Density-matrix bounds for H₃Te⁺ along its umbrella motion at Te, (8e, 7o)

The model geometry is C3v, with these bond lengths in Å: each Te–H 1.67. Angle: H1–Te–H2 91°. The three bonds of Te make equal angles θ with a plane through it, and are tilted rigidly, at fixed azimuths, to θ = 0°, 10°, 15°, 20°, 25°, 30° and 40°. At each point H is the Coulomb Hamiltonian of 8 electrons in the 7 natural orbitals of a ¹A′ CASSCF/def2-SVP (core potential on Te) solution, with 9 inner orbitals (6 a′, 3 a″) kept full. This finite model is defined by its integrals in double precision, and its lower bounds say nothing about the continuum.

Orbitals at 30° (Cs labels; main atomic weights):
1 (a′): on Te; Te 5s 82%, H 1s 9%
2 (a′): σ(Te–H); Te 5p 68%, H 1s 30%
3 (a′): σ(Te–H1); Te 5p 48%, H1 1s 32%
4 (a″): σ(Te–H2, Te–H3); H2/H3 1s 49%, Te 5p 48%
5 (a′): σ*(Te–H1); Te 5p 49%, H1 1s 32%
6 (a″): σ*(Te–H2, Te–H3); Te 5p 49%, H2/H3 1s 48%
7 (a′): σ*(Te–H); H 1s 55%, Te 5p 24%

E(θ) is H's lowest singlet eigenvalue, in millihartree (mEh) from −268.423 hartree. The correlation energy will mean its depth below the restricted Hartree–Fock solution of H that is reached from Φ, the closed-shell determinant of these orbitals with most weight in that state. How do the lower bounds hold up along this path, and do MP2 or coupled cluster fall below them?

Energy bounds are rounded outwards (lower ones down, upper ones up), and MP2, CCSD and CCSD(T) energies towards E. The bounds' gaps, and the percentages that follow, come from the printed numbers.

⟨H⟩ is linear in the one- and two-electron density matrices (the moments), so its minimum under conditions that every state obeys is a lower bound, here certified in interval arithmetic. The minimizing moments are called the optimum. With annihilators a, occupations n = a†a and their total N, ⟨B†B⟩ ≥ 0 for any linear combination B of monomials aa (D), a†a† (Q) or a†a (G). For aaa (T1) or a†aa (T2), the three-electron terms cancel in ⟨B†B + BB†⟩ ≥ 0. The moments are spin-invariant, and obey the sum rules ⟨X(N − 8)⟩ = ⟨XS_z⟩ = 0 for X = 1 or a†a.

Full CI gives the trial state Ψ (¹A′), which is numerically exact, so the gaps below are the lower bounds' own slack.
θ | natural occupations | weight of Φ | correlation energy | E ≤
0° | 2.00 1.99 1.96 1.96 0.06 0.02 0.02 | 0.95 | 55.9 | 19.406
10° | 2.00 1.97 1.96 1.96 0.06 0.03 0.03 | 0.94 | 59.0 | −4.154
15° | 2.00 1.97 1.96 1.96 0.05 0.03 0.03 | 0.94 | 59.3 | −22.535
20° | 2.00 1.97 1.96 1.96 0.05 0.03 0.03 | 0.94 | 59.0 | −39.067
25° | 2.00 1.97 1.96 1.96 0.04 0.04 0.04 | 0.95 | 58.7 | −51.586
30° | 2.00 1.97 1.96 1.96 0.04 0.04 0.03 | 0.94 | 59.0 | −58.868
40° | 2.00 1.97 1.96 1.96 0.05 0.05 0.03 | 0.94 | 62.2 | −55.289

Lower bounds, with each gap as a share of the correlation energy:
θ | DQ | DQG | DQG+T1 | DQG+T1+T2
0° | −27.6 (84%) | 9.49 (18%) | 17.859 (2.8%) | 19.294 (0.20%)
10° | −56.6 (89%) | −12.62 (14%) | −6.27 (3.6%) | −4.259 (0.18%)
15° | −76.9 (92%) | −29.98 (13%) | −24.76 (3.8%) | −22.629 (0.16%)
20° | −92.8 (91%) | −45.63 (11%) | −41.27 (3.7%) | −39.144 (0.13%)
25° | −102.1 (86%) | −57.64 (10%) | −53.67 (3.6%) | −51.647 (0.10%)
30° | −104.0 (76%) | −64.44 (9.4%) | −60.747 (3.2%) | −58.916 (0.081%)
40° | −104.5 (79%) | −60.06 (7.7%) | −56.878 (2.6%) | −55.332 (0.069%)
mean seconds | 0.09 | 0.2 | 0.3 | 2.0

Next is the DQG optimum, uncertified. An eigenvalue is the least value of a condition's mean square over B with coefficients of norm 1 (– if above −10⁻⁵).
θ | DQG gap | largest difference from Ψ's occupations | T1 eigenvalue | T2 eigenvalue | gap closed by T1
0° | 9.916 | 0.0092 | −0.012 | −0.016 | 84%
10° | 8.466 | 0.0082 | −0.010 | −0.013 | 75%
15° | 7.445 | 0.0067 | −0.0088 | −0.012 | 70%
20° | 6.563 | 0.0058 | −0.0078 | −0.011 | 66%
25° | 6.054 | 0.0067 | −0.0068 | −0.0094 | 66%
30° | 5.572 | 0.0059 | −0.0056 | −0.0080 | 66%
40° | 4.771 | 0.0051 | −0.0036 | −0.0051 | 67%

At 0°, where the DQG gap is largest in mEh, Ψ has the leading weights |2222000⟩ 0.948, |2220200⟩ 0.0080, |2202200⟩ 0.0080 (digits are occupations of that point's natural orbitals, in order). The DQG optimum violates T1, for example on orbitals 3 [σ(Te–H1)], 4 [σ(Te–H2, Te–H3)], 5 [σ*(Te–H)], 6 [σ*(Te–H1)] and 7 [σ*(Te–H2, Te–H3)]. Take B₁ = a₇↑a₆↑a₄↑ and B₂ = a₆↑a₅↑a₃↑ (braces are anticommutators).
rounded mean of | Ψ | DQG
{B₁†, B₁} = n₄↑n₆↑n₇↑ + (1−n₄↑)(1−n₆↑)(1−n₇↑) = 1 − n₄↑ − n₆↑ − n₇↑ + n₄↑n₆↑ + n₄↑n₇↑ + n₆↑n₇↑ | 0.0120 | 0.0115
{B₂†, B₂} = n₃↑n₅↑n₆↑ + (1−n₃↑)(1−n₅↑)(1−n₆↑) | 0.0026 | 0.0004
{B₁†, B₂} = −[n₆↑ + (1−n₆↑)]a†₄↑a†₇↑a₅↑a₃↑ = −a†₄↑a†₇↑a₅↑a₃↑ | −0.0054 | −0.0053
In the last column the cross term's size exceeds the Cauchy–Schwarz limit √(0.0115×0.0004) = 0.0021. For B = B₁ + 2B₂, ⟨B†B + BB†⟩ = 0.0115 + 4×0.0004 − 4×0.0053 = −0.0081, against 0.0008 in Ψ. Alone, this 2×2 block gives E ≥ 9.59, closing 1.0% of the gap.

That optimum also violates T2, for example on orbitals 3 [σ(Te–H1)], 5 [σ*(Te–H)] and 6 [σ*(Te–H1)]. Take B₁ = a†₃↑a₆↑a₅↑ and B₂ = a†₅↓a₆↑a₃↓.
rounded mean of | Ψ | DQG
{B₁†, B₁} = (1−n₃↑)n₅↑n₆↑ + n₃↑(1−n₅↑)(1−n₆↑) = n₃↑ − n₃↑n₅↑ − n₃↑n₆↑ + n₅↑n₆↑ | 0.9568 | 0.9632
{B₂†, B₂} = n₃↓(1−n₅↓)n₆↑ + (1−n₃↓)n₅↓(1−n₆↑) | 0.0114 | 0.0086
{B₁†, B₂} = [n₆↑ + (1−n₆↑)]a†₅↑a†₅↓a₃↓a₃↑ = a†₅↑a†₅↓a₃↓a₃↑ | −0.0883 | −0.0981
In the last column the cross term's size exceeds the Cauchy–Schwarz limit √(0.9632×0.0086) = 0.0910. For B = B₁ + 8B₂, ⟨B†B + BB†⟩ = 0.9632 + 64×0.0086 − 16×0.0981 = −0.0560, against 0.2736 in Ψ. Alone, this 2×2 block gives E ≥ 9.55, closing 0.6% of the gap.

At 30°, Ψ has the leading weights |2222000⟩ 0.945, |2202200⟩ 0.0068, |2220020⟩ 0.0068. The DQG optimum violates T1, for example on orbitals 2 [σ(Te–H)], 3 [σ(Te–H1)], 5 [σ*(Te–H1)] and 7 [σ*(Te–H)]. Take B₁ = a₇↑a₃↑a₂↑ and B₂ = a₅↑a₃↑a₂↑.
rounded mean of | Ψ | DQG
{B₁†, B₁} = n₂↑n₃↑n₇↑ + (1−n₂↑)(1−n₃↑)(1−n₇↑) = 1 − n₂↑ − n₃↑ − n₇↑ + n₂↑n₃↑ + n₂↑n₇↑ + n₃↑n₇↑ | 0.0059 | 0.0035
{B₂†, B₂} = n₂↑n₃↑n₅↑ + (1−n₂↑)(1−n₃↑)(1−n₅↑) | 0.0040 | 0.0021
{B₁†, B₂} = [n₂↑n₃↑ − (1−n₂↑)(1−n₃↑)]a†₇↑a₅↑ = −(1 − n₂↑ − n₃↑)a†₇↑a₅↑ | −0.0039 | −0.0038
In the last column the cross term's size exceeds the Cauchy–Schwarz limit √(0.0035×0.0021) = 0.0027. For B = B₁ + B₂, ⟨B†B + BB†⟩ = 0.0035 + 0.0021 − 2×0.0038 = −0.0020, against 0.0021 in Ψ. Alone, this 2×2 block gives E ≥ −64.41, closing 0.5% of the gap.

That optimum also violates T2, for example on orbitals 2 [σ(Te–H)], 3 [σ(Te–H1)] and 4 [σ(Te–H2, Te–H3)]. Take B₁ = a†₄↓a₄↑a₃↑ and B₂ = a†₃↓a₃↑a₂↑.
rounded mean of | Ψ | DQG
{B₁†, B₁} = n₃↑n₄↑(1−n₄↓) + (1−n₃↑)(1−n₄↑)n₄↓ = n₄↓ + n₃↑n₄↑ − n₃↑n₄↓ − n₄↑n₄↓ | 0.0048 | 0.0033
{B₂†, B₂} = n₂↑n₃↑(1−n₃↓) + (1−n₂↑)(1−n₃↑)n₃↓ | 0.0037 | 0.0022
{B₁†, B₂} = −[n₃↑ + (1−n₃↑)]a†₃↓a†₄↑a₄↓a₂↑ = −a†₃↓a†₄↑a₄↓a₂↑ | 0.0038 | 0.0031
In the last column the cross term's size exceeds the Cauchy–Schwarz limit √(0.0033×0.0022) = 0.0027. For B = B₁ − B₂, ⟨B†B + BB†⟩ = 0.0033 + 0.0022 − 2×0.0031 = −0.0007, against 0.0009 in Ψ. Alone, this 2×2 block gains next to nothing.

At 40°, Ψ has the leading weights |2222000⟩ 0.939, |2202200⟩ 0.0093, |2220020⟩ 0.0093. The DQG optimum violates T1, for example on orbitals 1 [on Te], 2 [σ(Te–H)], 3 [σ(Te–H1)], 4 [σ(Te–H2, Te–H3)], 6 [σ*(Te–H2, Te–H3)] and 7 [σ*(Te–H)]. Take B₁ = a₆↓a₄↑a₃↑, B₂ = a₇↓a₃↑a₁↑ and B₃ = a₇↓a₃↑a₂↑.
rounded mean of | Ψ | DQG
{B₁†, B₁} = n₃↑n₄↑n₆↓ + (1−n₃↑)(1−n₄↑)(1−n₆↓) = 1 − n₃↑ − n₄↑ − n₆↓ + n₃↑n₄↑ + n₃↑n₆↓ + n₄↑n₆↓ | 0.0063 | 0.0089
{B₂†, B₂} = n₁↑n₃↑n₇↓ + (1−n₁↑)(1−n₃↑)(1−n₇↓) | 0.0085 | 0.0065
{B₃†, B₃} = n₂↑n₃↑n₇↓ + (1−n₂↑)(1−n₃↑)(1−n₇↓) | 0.0046 | 0.0014
{B₁†, B₂} = −[n₃↑ + (1−n₃↑)]a†₄↑a†₆↓a₇↓a₁↑ = −a†₄↑a†₆↓a₇↓a₁↑ | 0.0002 | 0.0001
{B₁†, B₃} = −[n₃↑ + (1−n₃↑)]a†₄↑a†₆↓a₇↓a₂↑ = −a†₄↑a†₆↓a₇↓a₂↑ | −0.0045 | −0.0039
{B₂†, B₃} = [n₃↑n₇↓ − (1−n₃↑)(1−n₇↓)]a†₁↑a₂↑ = −(1 − n₃↑ − n₇↓)a†₁↑a₂↑ | −0.0015 | −0.0029
For B = B₁ + B₂ + 2B₃, the last column gives ⟨B†B + BB†⟩ = 0.0089 + 0.0065 + 4×0.0014 + 2×0.0001 − 4×0.0039 − 4×0.0029 = −0.0060, against 0.0096 in Ψ. Alone, this 3×3 block, the better of two tried, gives E ≥ −60.03, closing 0.6% of the gap.

MP2, CCSD (iterated from the CISD amplitudes) and CCSD(T) are floating-point values for the same H, on the restricted Hartree–Fock solution that Φ relaxes to.
θ | HOMO–LUMO gap (hartree) | MP2 | CCSD | CCSD(T)
0° | 0.47 | 39.5 | 20.19 | 19.69
10° | 0.53 | 17.8 | −3.49 | −3.93
15° | 0.58 | −0.6 | −22.01 | −22.368
20° | 0.64 | −17.5 | −38.67 | −38.948
25° | 0.68 | −30.2 | −51.30 | −51.504
30° | 0.68 | −37.4 | −58.674 | −58.816
40° | 0.67 | −32.8 | −55.222 | −55.278
All the values shown lie above the upper bounds, and so above E.

One point's lower bound and another's upper bound enclose E(0°) − E(30°), which the trial energies put at 78.274.
conditions | at least | at most | width over that
DQG | 9.49 − (−58.868) = 68.358 | 19.406 − (−64.44) = 83.846 | 20%
DQG+T1 | 17.859 − (−58.868) = 76.727 | 19.406 − (−60.747) = 80.153 | 4.4%
DQG+T1+T2 | 19.294 − (−58.868) = 78.162 | 19.406 − (−58.916) = 78.322 | 0.20%
DQG+T1 proves that 30° is the lowest of these points in this orbital space, whereas DQG cannot rule out 40°.